The 5pπ level of NLi⁹⁺ at R = 2 bohr

An electron in ℝ³ has H = −½Δ − 7/r_A − 3/r_B in atomic units, with A and B fixed 2 apart. In ξ = (r_A+r_B)/2 and η = (r_B−r_A)/2, 5pπ has axial angular momentum m = 1, 3 nodes in ξ and no node in η. We enclose the 5pπ eigenvalue E.

Bounds are rounded outwards (lower ones down, upper ones up). Gaps and percentages come from the printed numbers, unless stated otherwise.

At R = 0 the level is the 5p state of charge 10, at −2. At large R, 5pπ becomes A's n = 5 parabolic state with n₁ = 3, n₂ = 0, at −49/50.

With E = −(1/2)p², 2r_Ar_B(H−E) splits into
X = −∂(ξ²−1)∂ + 1/(ξ²−1) + p²(ξ²−1) − 20ξ on ξ > 1 and Y = −∂(1−η²)∂ + 1/(1−η²) + p²(1−η²) − 8η on |η| < 1.
Let α be X's fourth eigenvalue, and β Y's lowest. Both grow with p, and they cancel at the p of 5pπ. So any p and λ with α ≥ λ ≥ −β prove E ≥ −(1/2)p², and the reverse inequalities prove the reverse.

For a lower bound take p = 1.78 and λ = −1.3, and put ν = 20/2p = 500/89 and x = 3.56(ξ−1). Expand in Laguerre functions, f = √x e^(−x/2) Σ cₖLₖ⁽¹⁾(x), whose squared norms go as the binomials C(k+1,1). X is the diagonal 7.12(k+1) − ν(ν−1) − 20, plus D†D with D = x d/dx + x/2 − 411/89, minus 1.78/(x+7.12). D†D is a sum of squares that link neighbouring k. The last term is −1/4 plus more squares, since f²x/(x+7.12) is the minimum of (f−d)² + xd²/7.12 over a second series d with coefficients dₖ. Dropping the squares that reach k ≥ 6 can only lower X + 1.3. It leaves a diagonal tail ≥ 4.94 and this form, exact in the proof and rounded here:
−37.77c₀² − 61.31c₁² − 70.60c₂² − 65.65c₃² − 46.47c₄² − 13.04c₅² + (4.118c₀ + 2c₁)² + 2(3.118c₁ + 3c₂)² + 3(2.118c₂ + 4c₃)² + 4(1.118c₃ + 5c₄)² + 5(0.1180c₄ + 6c₅)² + 0.25(c₀ − d₀)² + 0.5(c₁ − d₁)² + 0.75(c₂ − d₂)² + (c₃ − d₃)² + 1.25(c₄ − d₄)² + 1.5(c₅ − d₅)² + 0.07022(d₀ − d₁)² + 0.2107(d₁ − d₂)² + 0.4213(d₂ − d₃)² + 0.7022(d₃ − d₄)² + 1.053(d₄ − d₅)².
Gaussian elimination, here and below on the exact form, gives the pivots 0.320 (d₀), −20.8 (c₀), 0.766 (d₁), −34.5 (c₁), 1.32 (d₂), −28.8 (c₂), 1.99 (d₃), 10.0 (c₃), 2.74 (d₄), 5.07 (c₄), 2.15 (d₅), 165 (c₅). Each negative one counts an eigenvalue under λ, and with 3 negative pivots, α ≥ −1.3.

On series Σ (2l+1)uₗPₗ⁽¹⁾(η) of associated Legendre functions, Y − 1.3 has the form Σ C(l+1,2)[(2l+1)(l²+l−9.3)uₗ² + 8(l+2)(uₗ−uₗ₊₁)² + 3.1684(l+2)(l+3)(uₗ−uₗ₊₂)²/(2l+3)]. Dropping the squares that reach l ≥ 5 leaves a tail ≥ 20.7 and this symmetric 4×4 band matrix:
l | diagonal | to l+1 | to l+2 | pivot
1 | 9.704 | −24 | −7.604 | 9.70
2 | 97.66 | −96 | −27.16 | 38.3
3 | 457.0 | −240 | – | 107
4 | 1230 | – | – | 245
With no negative pivot, β ≥ 1.3 and E ≥ −(1/2)(1.78)² ≥ −1.585.

For an upper bound keep every square, but set the coefficients with k ≥ 6 or l ≥ 5 to zero, which can only raise α and β. At p = 1.765, λ = −1.6 and ν = 2000/353, X + 1.6 gives
−38.02c₀² − 61.93c₁² − 71.71c₂² − 67.38c₃² − 48.92c₄² − 16.35c₅² + (4.166c₀ + 2c₁)² + 2(3.166c₁ + 3c₂)² + 3(2.166c₂ + 4c₃)² + 4(1.166c₃ + 5c₄)² + 5(0.1657c₄ + 6c₅)² + 6(−0.8343c₅)² + 0.25(c₀ − d₀)² + 0.5(c₁ − d₁)² + 0.75(c₂ − d₂)² + (c₃ − d₃)² + 1.25(c₄ − d₄)² + 1.5(c₅ − d₅)² + 0.07082(d₀ − d₁)² + 0.2125(d₁ − d₂)² + 0.4249(d₂ − d₃)² + 0.7082(d₃ − d₄)² + 1.062(d₄ − d₅)² + 1.487d₅²,
with pivots 0.321 (d₀), −20.6 (c₀), 0.768 (d₁), −34.4 (c₁), 1.33 (d₂), −28.9 (c₂), 2.00 (d₃), 9.65 (c₃), 2.75 (d₄), −3.89 (c₄), 3.64 (d₅), 175 (c₅), so α < −1.6. Y − 1.6 gives Σ C(l+1,2)[(2l+1)(l²+l−9.6)uₗ² + 8(l+2)(uₗ−uₗ₊₁)² + 3.115225(l+2)(l+3)(uₗ−uₗ₊₂)²/(2l+3)], which is about −4.8 at (u₁, u₂, u₃, u₄) = (11, 4, 1, 0). So β < 1.6 and E < −1.557.

Keeping N Laguerre and L Legendre terms, and tuning p, gives these bounds on E. The spreads are the distances between the two bounds on α, and on β, at the true p.
N | L | α spread | β spread | lower | upper | gap/(−E) | time
0 | 0 | – | – | −2.97 | none | – | 7 ms
5 | 2 | 3 | 5 | −1.82 | −1.53 | 18% | 10 ms
6 | 4 | 8×10⁻⁵ | 0.2 | −1.5759 | −1.5676 | 0.53% | 7 ms
6 | 6 | 8×10⁻⁵ | 0.0004 | −1.568061 | −1.568036 | 0.0016% | 10 ms
8 | 8 | 5×10⁻⁷ | 2×10⁻⁷ | −1.568040302 | −1.568040265 | 2.4×10⁻⁶% | 10 ms
The first row, with no squares, solves 16p + 10/p − 100/p² = 26.25. With long cuts but one whole group of squares omitted, the bound is −2.34 without D†D (49% too low), −1.83 without 8(1−η) (17% too low), −1.68 without p²(1−η²) (7.1% too low) and −1.5723 without the differences of the dₖ (0.27% too low).

Uncertified, the eigenfunctions of X and Y for 5pπ have ⟨ξ⟩ = 2.741, ⟨ξ²⟩ = 10.70, ⟨η⟩ = 0.567 and ⟨η²⟩ = 0.404. So ⟨1/r_A⟩ = (2.741 + 0.567)/(10.70 − 0.404) = 0.321, ⟨1/r_B⟩ = (2.741 − 0.567)/(10.70 − 0.404) = 0.211. Their unrounded values give ⟨−½Δ⟩ = 1.31 and, by the virial theorem, dE/dR = 0.13.

Changing the number of ξ nodes from 3, cuts that reach a gap of 0.01% before rounding give:
level | ξ, η nodes | p | N | L | E
2pπ | 0, 0 | 3.9 | 2 | 8 | [−7.5957, −7.5954]
3pπ | 1, 0 | 2.8 | 3 | 7 | [−3.8124, −3.8121]
4pπ | 2, 0 | 2.2 | 5 | 6 | [−2.3228, −2.3226]
5pπ | 3, 0 | 1.8 | 6 | 6 | [−1.5681, −1.5680]
6pπ | 4, 0 | 1.5 | 9 | 6 | [−1.1306, −1.1305]
Written as −100/(2(n−δ)²), their midpoints have the quantum defects δ ≈ −0.566, −0.622, −0.640, −0.647 and −0.650.